A ground-state bootstrap for a spin-½ chain with ZZZ, XX and Z terms

Each site n ∈ ℤ has a spin ½, with Pauli matrices Xₙ, Yₙ, Zₙ, and

H = Σₙ [−ZₙZₙ₊₁Zₙ₊₂ + 1.5 XₙXₙ₊₁ − 0.5 Zₙ].

Without a trial state, bound ⟨ZₙZₙ₊₁⟩ and the energy per site, e, in every translation-invariant ground state.

Bounds are rounded outwards (lower ones down, upper ones up). Widths and percentages come from the printed bounds.

A ground state is stationary and no local operator A can lower its energy, so ⟨[H, A]⟩ = 0 and ⟨A†[H, A]⟩ ≥ 0. Here

[H, Xₙ] = 2i(−0.5Yₙ − Zₙ₋₂Zₙ₋₁Yₙ − Zₙ₋₁YₙZₙ₊₁ − YₙZₙ₊₁Zₙ₊₂),
[H, Yₙ] = 2i(0.5Xₙ + 1.5Xₙ₋₁Zₙ + 1.5ZₙXₙ₊₁ + Zₙ₋₂Zₙ₋₁Xₙ + Zₙ₋₁XₙZₙ₊₁ + XₙZₙ₊₁Zₙ₊₂),
[H, Zₙ] = 2i(−1.5Xₙ₋₁Yₙ − 1.5YₙXₙ₊₁).

A semidefinite program over locally translation-invariant density matrices on four spins gives only ⟨ZₙZₙ₊₁⟩ ≥ −1. Each line adds one equation, or the real part of one inequality, rescaled and with its strings translated to the origin. It was picked for its gain and brevity, from up to 12 violated ones tried at that step. Its value at the previous optimum and the program's new bound follow. Any last steps that gained almost nothing are left out.
- A = Z₁ − 2Z₂ − 2iX₁Y₂: ⟨4Z₁ − 27X₁X₂ − 6Y₁Y₂ + 6Z₁Z₂ − 12X₁X₃ + 8Z₁Z₂Z₃⟩ ≥ 12 (was −6.00), and now ⟨ZₙZₙ₊₁⟩ ≥ −0.793.
- A = 2Z₁ + X₁X₂ + 2iY₁X₂: ⟨8Z₁ − 25X₁X₂ + Y₁Y₂ − 6Z₁Z₂ − 12X₁X₃ + 3X₁Z₂X₃ + 10Z₁Z₂Z₃ + 2Y₁Y₂Z₃Z₄ − 2Z₁Z₂X₃X₄ − 4Z₁Z₂Z₃Z₄⟩ ≥ 14 (was 11.96), and now ⟨ZₙZₙ₊₁⟩ ≥ −0.768.

Starting afresh from ⟨ZₙZₙ₊₁⟩ ≤ 1:
- A = 2X₁X₂ + 2iY₁X₂ − Y₁Y₂: ⟨13Z₁ − 15X₁X₂ − 18Z₁Z₂ + 6X₁X₂Z₃ + 18Z₁Z₂Z₃ + 4Z₁Z₂Z₄ + 4Z₁Z₃Z₄ − 12Z₁Z₂Z₃Z₄⟩ ≥ 6 (was −30.00), and still ⟨ZₙZₙ₊₁⟩ ≤ 1.
- A = Y₁X₂: ⟨3Z₁ + X₁X₂ − Y₁Y₂ + 3X₁Z₂X₃ − 2Y₁Y₂Z₃Z₄ + 2Z₁Z₂X₃X₄⟩ = 0 (was 2.88), and now ⟨ZₙZₙ₊₁⟩ ≤ 0.898.
- A = 2X₁X₂ + iX₁Y₂ + iY₁X₂: ⟨8Z₁ − 6X₁X₂ + 3Y₁Y₂ − 12Z₁Z₂ + 12Z₁Z₂Z₃ + 2Z₁Z₂Z₄ + 2Z₁Z₃Z₄ − 8Z₁Z₂Z₃Z₄⟩ ≥ 4 (was 3.06), and now ⟨ZₙZₙ₊₁⟩ ≤ 0.886.

Starting afresh from e ≤ 1.962:
- A = X₁X₂ + 2iX₁Y₂ − 2Y₁Y₂: ⟨13Z₁ − 24X₁X₂ − 18Z₁Z₂ + 12Z₁X₂X₃ + 18Z₁Z₂Z₃ + 4Z₁Z₂Z₄ + 4Z₁Z₃Z₄ − 12Z₁Z₂Z₃Z₄⟩ ≥ 6 (was −65.00), and now e ≤ 0.786.
- A = Y₁ − iZ₁X₂: ⟨Z₁ − 6X₁X₂ − 3X₁X₃ − 2Y₁Y₂Z₃ − 2Z₁Y₂Y₃ + 6Z₁Z₂Z₃⟩ ≥ 3 (was −6.18), and now e ≤ 0.132.
- A = 2Z₁ + 2iY₁X₂ − Z₁Z₂: ⟨7Z₁ − 26X₁X₂ − Y₁Y₂ − 12X₁X₃ + 6X₁X₂Z₃ − 3X₁Z₂X₃ + 8Z₁Z₂Z₃ + 2X₁X₂Z₃Z₄ − 2Z₁Z₂Y₃Y₄⟩ ≥ 12 (was −7.87), and now e ≤ 0.031.

The state may be averaged over complex conjugation and over the Pauli strings that commute with H, which settles many equations. With the remaining ones that fit the window (for single strings A within it), and the inequalities of all A on k adjacent spins, the bounds are as follows. Widths are those of e, relative to the estimate |e| ≈ 1.88516 from the trial state below.

spins | k | equations | ⟨ZₙZₙ₊₁⟩ | e | width / |e| | time
3 | 1 | 0 | −0.942 to 1 | −2.549 to 0.059 | 138% | 0.05 s
4 | 2 | 2 | −0.726 to 0.859 | −1.962 to −0.527 | 76% | 0.08 s
5 | 3 | 12 | −0.418 to 0.818 | −1.938 to −1.074 | 46% | 0.5 s
6 | 3 | 56 | −0.360 to 0.770 | −1.937 to −1.126 | 43% | 5 s

A matrix-product state of bond dimension 32 has ⟨ZₙZₙ₊₁⟩ = 0.7120 and proves e ≤ −1.88516. On six spins:

conditions | ⟨ZₙZₙ₊₁⟩
equations only | −0.688 to 0.773
equations, k = 1 | −0.668 to 0.772
equations, k = 2 | −0.437 to 0.772
equations, k = 3 | −0.360 to 0.770
e ≤ −1.88516 only | 0.197 to 0.821
equations, k = 3, e ≤ −1.88516 | 0.426 to 0.730

The interval from commutators, of width 1.130, is 1.8 times wider than the one from the trial energy, of width 0.624. On six spins positivity alone gives e ≥ −1.937, and commutators add nothing to these digits. Without a trial state, the best bounds are −0.360 ≤ ⟨ZₙZₙ₊₁⟩ ≤ 0.770 and −1.937 ≤ e ≤ −1.126. They come from the first table's row for six spins. The programs' certificates are not printed.